Ising network of five spins with a mode that stretches two bonds

With Pauli matrices X, Y, Z, and no cut-off on the quanta, whose energy is the unit,
H = h + a†a + gV(a + a†), g = 0.6,
h = 0.25(X₁ + X₂ + X₃ + X₄ + X₅) + 0.5(Z₁Z₂ + Z₂Z₃ + Z₂Z₄ + Z₂Z₅ + Z₃Z₄ + Z₃Z₅ + Z₄Z₅),
V = Z₂Z₅ + Z₃Z₄.
Enclose the lowest energy E.

Bounds are rounded outwards (lower ones down, upper ones up). Gaps come from the printed numbers.

h has the lowest level −1.996. With |A|² = A†A, dropping |a + gV|² leaves h − 0.36V² ≥ −3.232, where
V² = 2 + 2Z₂Z₃Z₄Z₅.
The bound ignores the commutators
C = [h, V] = −0.5i(Y₂Z₅ + Z₂Y₅ + Y₃Z₄ + Z₃Y₄),
D = [V, C] = −X₂ − X₃ − X₄ − X₅,
C†C = 1 + 0.5(X₂X₅ + X₃X₄) + 0.5(Y₂Y₃Z₄Z₅ + Y₂Z₃Y₄Z₅ + Z₂Y₃Z₄Y₅ + Z₂Z₃Y₄Y₅).

Eigenstates have ⟨[H, Va]⟩ = ⟨(C − V)a − gV²⟩ = 0. Adding cg times this and its adjoint turns the square into |a + g(1 − c)V − gcC|², and leaves h − g²[(1 + c²)V² − c(1 − c)D + c²C†C]. Its lowest level, a lower bound on E for any c, is at least −3.206 at c = 0.05, −3.193 at 0.1, −3.193 at 0.15, −3.205 at 0.2 and −3.229 at 0.25 (near the best of eleven values tried, 10 ms in all). For c = 0.15 the operator is
h − 0.3681V² + 0.0459D − 0.0081C†C = −0.7443 + 0.25X₁ + 0.2041(X₂ + X₃ + X₄ + X₅) + 0.5(Z₁Z₂ + Z₂Z₃ + Z₂Z₄ + Z₂Z₅ + Z₃Z₄ + Z₃Z₅ + Z₄Z₅) − 0.00405(X₂X₅ + X₃X₄) − 0.00405(Y₂Y₃Z₄Z₅ + Y₂Z₃Y₄Z₅ + Z₂Y₃Z₄Y₅ + Z₂Z₃Y₄Y₅) − 0.7362Z₂Z₃Z₄Z₅.

The adiabatic bound works with the coordinate q = (a + a†)/2 instead. The zero-point energy of an oscillator of frequency κ gives a†a ≥ (1 − κ²)q² − (1 − κ)/2, and what is left can be minimized at each q. The lowest level of h + 1.2qV is concave in q, so it lies above its chords, and its slope is at most 2.4 in size. At q = −1.4, −1.2, …, 1.4 it is at least −4.975, −4.502, −4.03, −3.562, −3.098, −2.644, −2.215, −1.996, −2.307, −2.724, −3.166, −3.62, −4.081, −4.547, −5.015. With κ = 0.15 the worst piece is −1.751 − 2.33q + 0.9775q² − 0.425, at q ≈ 1.192, so E ≥ −3.565. A finer and wider grid gives −3.564 at κ = 0.15, and a coherent state at q = 1.15 gives E ≤ −3.107.

Ritz gives −2.589 with 1 quantum, −2.879 with 2, −3.085 with 4 and −3.119470 with 8. From below, E ≥ x if every 32×32 pivot Fₙ = h + n − x − (n + 1)g²VFₙ₊₁⁻¹V is positive, where a completed square shows Fₙ ≥ n/2 for large n. With that and Ritz at 21 quanta, E is in [−3.1195650, −3.1195649] (50 ms). Relative to the shift from h's level (≈ 1.12) the gaps are 10% (square), 6.6% (commutator) and 40% (adiabatic).

uncertified means | h | V² | D | C†C
lowest level at c = 0 | −1.91 | 3.68 | 1.77 | 0.71
at c = 0.15 | −1.87 | 3.77 | 1.48 | 0.71
Ritz state, with ⟨a†a⟩ ≈ 1.3 | −1.76 | 3.85 | 0.97 | 1.69

As g varies, with the lower bounds on the left:
g | square | commutator (c) | adiabatic (κ) | E | coherent state
0.15 | −2.066 | −2.060 (0.2) | −2.181 (0.75) | [−2.047, −2.046] | −2.007
0.3 | −2.282 | −2.262 (0.2) | −2.499 (0.5) | [−2.218, −2.217] | −2.156
0.45 | −2.665 | −2.631 (0.15) | −2.950 (0.3) | [−2.560, −2.559] | −2.527
0.6 | −3.232 | −3.193 (0.15) | −3.564 (0.15) | [−3.120, −3.119] | −3.107
0.9 | −4.940 | −4.907 (0.1) | −5.339 (0.1) | [−4.860, −4.859] | −4.855
1.2 | −7.409 | −7.383 (0.05) | −7.843 (0.05) | [−7.355, −7.354] | −7.353